Ten spin-polarized electrons on Haldane's sphere at 2l = 28 with V₃ repulsion

N = 10 spin-polarized electrons share the 29 orbitals of one Landau level on a sphere, a finite shell with l = 14. That is one flux quantum above the value 2l = (5/2) N + 2 of the conjugate Read–Rezayi ν = 2/5 state. With n_m the number of pairs of angular momentum 2l − m (m odd), and Haldane's pseudopotentials V_m as coefficients,
H = n₃.
Bound the ground-state energy E.

Bounds are rounded outwards (lower ones down, upper ones up). Gaps come from the printed numbers.

The 14 numbers n_m ≥ 0 sum to 45. Spread evenly over the pair states they give 5.65, the mean energy of all 2.0×10⁷ states. The occupations 11000000000001111001111000000 of the L_z orbitals give E ≤ 2.85. An unrestricted determinant (0.2 s) gives E ≤ 2.18. The best vector in 360,002 occupation states (50 s) gives E ≤ 1.18. Gaps to the best upper bound are given as shares of the 4.47 gained below that mean.

Minimizing ⟨H⟩ over mean n_m, under conditions that every state obeys, bounds E from below. The rank-k density multipole has the square G_k = 10 + 2 Σ R_k(m) n_m ≥ 0, where the 6j symbol in R_k(m) = 29(−1)^m{14 14 28−m; 14 14 k} makes it a polynomial in x = (28 − m)(29 − m)/420 − 1: R₁ = x, R₂ = (420 x² + x − 140)/279.
The G_k with k ≤ 16 leave the bound at the trivial 0. So does the full linear program, which leaves a gap of 26%.

For cubic O, O†O + OO† has no three-body part, so it constrains the n_m too. Its positivity for O = a†a†a† (T1: 37 blocks up to 5×5, 50 ms) leaves the bound as it is. Adding O = a†a†a (T2: 41 blocks up to 14×14, 0.2 s) leaves the bound as it is. In all, 0.00 ≤ E ≤ 1.18. The lower bound doesn't even rule out a zero-energy state.

The mean n_m for m ≤ 19 at each optimum, and the structure factor from all the unrounded n_m (uncertified):
m | x | spread evenly | linear program | best trial
1 | 0.80 | 6.10 | 8.15 | 4.95
3 | 0.55 | 5.65 | 0 | 1.18
5 | 0.31 | 5.21 | 13.83 | 7.99
7 | 0.10 | 4.77 | 0.74 | 4.33
9 | −0.10 | 4.32 | 1.53 | 6.75
11 | −0.27 | 3.88 | 0 | 4.73
13 | −0.43 | 3.44 | 0 | 3.24
15 | −0.57 | 2.99 | 1.68 | 3.17
17 | −0.69 | 2.55 | 7.24 | 2.45
19 | −0.79 | 2.11 | 6.92 | 1.82
G_k/10 for k = 1, …, 12, linear program: 0, 2.15, 0, 0, 2.36, 0, 0, 0, 0, 1.26, 1.85, 1.04.
Best trial: 0.06, 0.20, 0.88, 1.30, 0.82, 0.61, 0.50, 0.48, 0.59, 0.92, 1.28, 1.14.

Adding ⟨H⟩ ≤ 1.19 (just above the upper bound) and extremizing each quantity proves that every ground state has 2.74 ≤ ⟨n₁⟩ ≤ 7.45, 2.60 ≤ ⟨G₄⟩ ≤ 26.08 and G₁ ≤ 9.82. As L(L + 1) = 210 G₁, its angular momentum is L ≤ 44, out of a possible 95.